Is there a gap in a chain of 3 species with biased exchange?

Each site of an infinite chain has the states |0⟩, |1⟩, |2⟩, and H = Σhᵢ, where hᵢ acts on 2 consecutive sites as P₁ + P₂ + P₃ + (1/4)P₄, with orthogonal projectors on
P₁: |01⟩ − 3|10⟩
P₂: |02⟩ − 3|20⟩
P₃: |12⟩ − 2|21⟩
P₄: |11⟩
Bound Δ, the infimum of the positive spectrum over all finite defects and domain walls between zero-energy states.

All bounds are rounded outwards (lower ones down, upper ones up). The percentage width comes from the printed bounds.

The moves conserve the counts N(1) and N(2). Up to period 3, the repeating patterns on which no term acts are 0 and 2.

Upper bounds. H maps a finite defect in such patterns only to other shapes and positions of it, and any positive level among these is at least Δ (z is the Bloch phase per step, tried at ±1). A search of hundreds of defects for low levels gave these examples:
- …000 1 000… only hops, in steps of 1. On it 10H = 10 − 3z − 3z⁻¹. At z = 1 this is 2/5.
- …222 1 222… only hops, in steps of 1. On it 5H = 5 − 2z − 2z⁻¹. At z = 1 this is 1/5.
- …000 102221 222… reaches more than 1000 shapes. Keeping 3, 10, 40, 200, 1000 of them, always adding the narrowest neighbour (widths up to 6, 6, 6, 7, 8), and minimizing ⟨H²⟩/⟨H⟩, which ignores zero modes, gives Δ ≤ 1.32, 0.336, 0.199, 0.155, 0.1476.

On 3 sites, h₁+h₂ splits the strings on which it acts into connected classes:
001 010 100 (and 2 more with this spectrum): [[1,−3,0], [−3,10,−3], [0,−3,9]]/10, eigenvalues 0, 7/10, 13/10
011 101 110: [[7,−6,0], [−6,20,−6], [0,−6,23]]/20, characteristic polynomial 400x³ − 1000x² + 689x − 107, eigenvalues 0.219, 0.863, 1.42
012 021 102 120 201 210: [[3,−4,−3,0,0,0], [−4,9,0,0,−3,0], [−3,0,10,−3,0,0], [0,0,−3,11,0,−4], [0,−3,0,0,10,−3], [0,0,0,−4,−3,17]]/10, eigenvalues 0, 7/10 (×2), 13/10 (×2), 2
111: 1/2
112 121 211: [[9,−8,0], [−8,20,−8], [0,−8,21]]/20, characteristic polynomial 400x³ − 1000x² + 661x − 93, eigenvalues 0.192, 0.804, 1.50
122 212 221: [[1,−2,0], [−2,5,−2], [0,−2,4]]/5, eigenvalues 0, 3/5, 7/5

A short certificate, checked exactly, is M = {h₁,h₂} + ΣᵢΣ_P aᵢ(P) g(P) Pᵢ ≥ 0, where h = Σg(P) P:
projector | g | a₁, a₂ | g − Σa
P₁ | 1 | 0.75, 0.13 | 0.12
P₂ | 1 | 0.4, 0.48 | 0.12
P₃ | 1 | 0.3, 0.58 | 0.12
P₄ | 1/4 | 0.09, 0.04 | 0.12
The anticommutators have total weight 1 at distance 1, as in H², and farther terms commute and have products ≥ 0. So the translates of M add up to at most H² − 0.12H, and Δ ≥ 0.12.

Lower bounds. Let εₘ be the least nonzero level of m consecutive terms with open ends. Terms more than 1 apart commute, so their products are ≥ 0, and ‖h‖ ≤ 1. Squaring the block and adding its translates, as Knabe did, then gives Δ ≥ (mεₘ − 1)/(m − 1), which no length below makes positive. Gosset and Mozgunov's weights j(m + 1 − j) on the terms give (28/27)(ε₆ − 3/28) at m = 6. More flexibly, a semidefinite program makes Σᵢⱼhᵢhⱼ/(m − |i − j|) − γΣhᵢ/m + Y⊗1 − 1⊗Y ≥ 0 on the block, where Y acts on the excited states of m − 1 terms, within each class of strings that they connect. Over all translates Y cancels and only distant products are missing, so H² ≥ γH and Δ ≥ γ.
m | largest matrix | εₘ ≥ | in the class of | Gosset–Mozgunov | unknowns in Y | γ | seconds
2 | 6 | 0.1923 | 112 | none | 4 | 0.137 | 0.05
3 | 12 | 0.1714 | 0112 | none | 40 | 0.1417 | 0.09
4 | 30 | 0.1559 | 01122 | none | 312 | 0.1424 | 0.3
5 | 90 | 0.1499 | 011222 | 0.00770 | 2336 | 0.1426 | 4
6 | 210 | 0.1474 | 0011222 | 0.0417 | – | not run | 0.2

What mattered at m = 4. Each version of that inequality is limited by a worst block state (uncertified), whose products at distance 0, 1, … add up to about the best γ, in units of its energy. With Y = 0 it has 47, 29, 18, 6% of its energy on successive terms, whereas Y forces equal shares.
version | % of its energy in the leading parts of h | products by distance | γ
Y = 0 | P₄: 59, P₃: 41 | 0.5558, −0.4855, 0.0002, ≈0 | 0.0704
no products beyond distance 1 | P₄: 78, P₃: 18, P₁: 4, the rest: <1 | 0.413, −0.275 | 0.1384
full | P₄: 78, P₃: 19, P₁: 3, the rest: <1 | 0.414, −0.273, 0.002, 0.0002 | 0.1424

So 0.1426 ≤ Δ ≤ 0.1476, a width of 3.4% of the upper bound.